Partition function of an Ising spin glass on a random cubic graph

Spins σ = ±1 on sites a to n have H = −ΣJσσ′ over 21 bonds.
J = 1: bd, ch, dm, eg, ej, em, fn, gn, il
J = −1: ab, af, an, bl, cj, cm, dh, fk, gj, hi, ik, kl
Bound ln Z at kT = 2.

Bounds are rounded outwards (lower ones down, upper ones up), and the gaps between them come from the printed numbers.

As a trial state, keep only the tree ab, af, an, bd, ch, cj, cm, dm, em, gn, hi, ik, kl. Correlations multiply along it, with t = tanh(1/2) = 0.4621, so the other bonds' J⟨σσ⟩ are: bl via dmchik, −t⁷; dh via mc, t³; eg via mdban, t⁶; ej via mc, t³; fk via abdmchi, t⁸; fn via a, t²; gj via nabdmc, −t⁷; il via k, t². Gibbs–Bogoliubov adds (2t² + 2t³ + t⁶ − 2t⁷ + t⁸)/T to 14 ln 2 + 13 ln cosh(1/2), so ln Z ≥ 11.579. Retuning the tree's correlations gives 11.751, with af moving most, to −0.69.

If a random tree contains each bond with probability ρ, then H is the mean of tree models with couplings J/ρ, and convexity bounds ln Z from above. With the two trees
ab, af, bd, bl, ch, cj, dm, ej, em, fn, gj, hi, kl
af, an, bl, ch, cj, cm, dh, eg, fk, gn, hi, ik, il
equally likely, ln Z ≤ 14 ln 2 + 8 ln cosh(1) + 5 ln cosh(1/2) ≤ 13.775. Over all 26,454 spanning trees, ρ is the effective resistance: it runs from about 0.54 on ej to about 0.76 on gn. The unrounded values give 13.572.

Any n sites can hold Σρ ≤ n − 1, and within that limit the best ρ evens out |J|/ρ. The densest part is the whole graph, with Σ|J| = 21 for 13 tree bonds. So ln Z ≤ 14 ln 2 + 13 ln cosh(21/26) ≤ 13.551, whatever the signs.

Splitting Z by the relative signs of some spins merges them into one, which feels the sum of their fields. Each line bounds one branch's ln Z with its own best ρ, after any constant ΣJσσ′/T among the merged spins.
e = g: field m + n; 1/2 + 13 ln 2 + 11 ln cosh(17/22) + ln cosh(1/2) ≤ 12.633
e = −g: field 2j + m − n; −1/2 + 13 ln 2 + ln cosh(1) + 11 ln cosh(9/11) ≤ 12.277
e = g = c: field h − j + n; 1/2 + 12 ln 2 + 9 ln cosh(7/9) + 2 ln cosh(1/2) ≤ 11.544
e = g = −c: field −h + j + 2m + n; 1/2 + 12 ln 2 + ln cosh(1) + 9 ln cosh(5/6) + ln cosh(1/2) ≤ 12.191
e = −g = c: field h + j − n; −1/2 + 12 ln 2 + 9 ln cosh(7/9) + 2 ln cosh(1/2) ≤ 10.544
e = −g = −c: field −h + 3j + 2m − n; −1/2 + 12 ln 2 + ln cosh(3/2) + ln cosh(1) + 9 ln cosh(5/6) ≤ 11.926
e = g = c = d: field b − j + m + n; 1/2 + 11 ln 2 + 7 ln cosh(11/14) + 3 ln cosh(1/2) ≤ 10.455
e = g = c = −d: field −b + 2h − j − m + n; 1/2 + 11 ln 2 + ln cosh(1) + 7 ln cosh(6/7) + 2 ln cosh(1/2) ≤ 11.106
e = g = −c = d: field b − 2h + j + 3m + n; 1/2 + 11 ln 2 + ln cosh(3/2) + ln cosh(1) + 7 ln cosh(6/7) + ln cosh(1/2) ≤ 11.842
e = g = −c = −d: field −b + j + m + n; 1/2 + 11 ln 2 + 7 ln cosh(11/14) + 3 ln cosh(1/2) ≤ 10.455
e = −g = c = d: field b + j + m − n; −1/2 + 11 ln 2 + 7 ln cosh(11/14) + 3 ln cosh(1/2) ≤ 9.455
e = −g = c = −d: field −b + 2h + j − m − n; −1/2 + 11 ln 2 + ln cosh(1) + 7 ln cosh(6/7) + 2 ln cosh(1/2) ≤ 10.106
e = −g = −c = d: field b − 2h + 3j + 3m − n; −1/2 + 11 ln 2 + 2 ln cosh(3/2) + ln cosh(1) + 7 ln cosh(6/7) ≤ 11.577
e = −g = −c = −d: field −b + 3j + m − n; −1/2 + 11 ln 2 + ln cosh(3/2) + 7 ln cosh(11/14) + 2 ln cosh(1/2) ≤ 10.190
The table sums Z over these branches and those of further splits, giving each its own retuned tree for the lower bound. The spins are picked greedily for the upper bound, in an untimed search. Gaps are relative to ln Z − 14 ln 2, which by enumeration is 2.620.
spins merged | ln Z ≥ | ln Z ≤ | gap | time
eg | 11.822 | 13.164 | 51% | 0.2 s
egc | 11.897 | 13.101 | 46% | 0.2 s
egcd | 12.007 | 13.007 | 38% | 0.4 s
egcda | 12.159 | 12.742 | 22% | 0.6 s
egcdan | 12.192 | 12.693 | 19% | 1 s
egcdanj | 12.192 | 12.693 | 19% | 2 s
egcdanjm | 12.192 | 12.693 | 19% | 3 s

Of three rings of 3 bonds, egj is frustrated; of two rings of 4 bonds, none is frustrated. Enumeration gives the levels −17 (×2), −15 (×14), −13 (×60), −11 (×188), … and ln Z = 12.324. Bethe's choice ρ = 1 gives 12.226. At other temperatures, without branching, ln Z is bounded as follows.
T | tree ≥ | exact | reweighted ≤
8 | 9.81 | 9.87 | 9.97
4 | 10.15 | 10.37 | 10.74
1 | 18.33 | 18.73 | 22.20
1/2 | 34.77 | 34.82 | 42.72